Anticommutation bounds for the Kitaev model in a field on a 12-site fragment of the honeycomb lattice

With Pauli matrices X, Y, Z on 12 sites, H is the sum of
−XᵢXⱼ on i–j = 2–5, 3–4, 7–9, 10–12
−YᵢYⱼ on i–j = 1–4, 6–8, 9–11
−2ZᵢZⱼ on i–j = 1–2, 3–6, 4–7, 8–9, 11–12
−Zᵢ on every site
Bound its lowest eigenvalue E₀.

Bounds, including those on the stars' eigenvalues, are rounded outwards (lower ones down, upper ones up). Percentages come from the printed bounds.

The 24 terms alone give E₀ ≥ −19×1 − 5×2 = −29. If strings P anticommute in pairs, (Σ cP)² = Σ c². Split H into such groups, and add up their minima:
  −X₂X₅ − 2Z₁Z₂ ≥ −√5
  −X₃X₄ − Y₁Y₄ − 2Z₄Z₇ ≥ −√6
  −X₇X₉ − Y₉Y₁₁ − 2Z₈Z₉ ≥ −√6
  −X₁₀X₁₂ − 2Z₁₁Z₁₂ ≥ −√5
  −Y₆Y₈ − 2Z₃Z₆ ≥ −√5
  the 12 terms left, one by one, ≥ −12
So E₀ ≥ −3×√5 − 2×√6 − 12×1 ≥ −23.608.

Halving some terms between two groups does better:
  −0.5X₂X₅ − 2Z₁Z₂ ≥ −√4.25
  −0.5X₂X₅ − Z₂ ≥ −√1.25
  −0.5X₃X₄ − 0.5Y₁Y₄ − 2Z₄Z₇ ≥ −√4.5
  −0.5X₃X₄ − 0.5Y₁Y₄ − Z₄ ≥ −√1.5
  −0.5X₇X₉ − 0.5Y₉Y₁₁ − 2Z₈Z₉ ≥ −√4.5
  −0.5X₇X₉ − 0.5Y₉Y₁₁ − Z₉ ≥ −√1.5
  −0.5X₁₀X₁₂ − 2Z₁₁Z₁₂ ≥ −√4.25
  −0.5X₁₀X₁₂ − Z₁₀ ≥ −√1.25
  −0.5Y₆Y₈ − 2Z₃Z₆ ≥ −√4.25
  −0.5Y₆Y₈ − Z₈ ≥ −√1.25
  the 7 terms left, one by one, ≥ −7
So E₀ ≥ −3×√4.25 − 3×√1.25 − 2×√4.5 − 2×√1.5 − 7×1 ≥ −23.231.

Or split H into stars, each with the field on a site and half of each of its bonds. Their lowest eigenvalues are at least −2.062 for {1,2,3,6,7,8,11,12}, −2.122 for {4,9} and −1.119 for {5,10}, so E₀ ≥ −22.978.

From above, take a stabilizer state with Z₁ = Z₂ = Z₃ = Z₄ = Z₅ = Z₆ = Z₇ = Z₈ = Z₉ = Z₁₀ = Z₁₁ = Z₁₂ = +1. Then Z₁Z₂ = Z₁·Z₂ = +1, Z₃Z₆ = Z₃·Z₆ = +1, Z₄Z₇ = Z₄·Z₇ = +1, Z₈Z₉ = Z₈·Z₉ = +1 and Z₁₁Z₁₂ = Z₁₁·Z₁₂ = +1. The other 7 terms average 0, as each anticommutes with one of these (X₂X₅ with Z₂, X₃X₄ with Z₃, X₇X₉ with Z₇, X₁₀X₁₂ with Z₁₀, Y₁Y₄ with Z₁, Y₆Y₈ with Z₆, Y₉Y₁₁ with Z₉). So E₀ ≤ −5×2 − 12×1 = −22.

A Lanczos vector on 4096 states certifies E₀ ≤ −22.66326. Relative to that upper bound, the groups are 2.5% off, the stars 1.4% and the stabilizer state 2.9%. A moment bound minimizes ⟨H⟩ requiring only ⟨O†O⟩ ≥ 0, for O in the span of 1 and:
  the 36 single Paulis (96 moments after symmetry): E₀ ≥ −23.616, 4.2% off
  the 24 terms, knowing only which anticommute (Lovász): E₀ ≥ −22.857, 0.85% off
  the terms, with their true products (257 moments): E₀ ≥ −22.737, 0.33% off
  + all strings on a site or bond (710 moments, 0.3 s): E₀ ≥ −22.6644, 0.0050% off
  + products of touching terms (892 moments, 0.6 s): E₀ ≥ −22.66328, <0.001% off

Uncertified means of each type of term:
term | Lovász | last relaxation | a ground state
XX | 0.240 | 0.205 | 0.205
YY | 0.239 | 0.167 | 0.167
ZZ | 0.959 | 0.960 | 0.960
Z | 0.966 | 0.978 | 0.978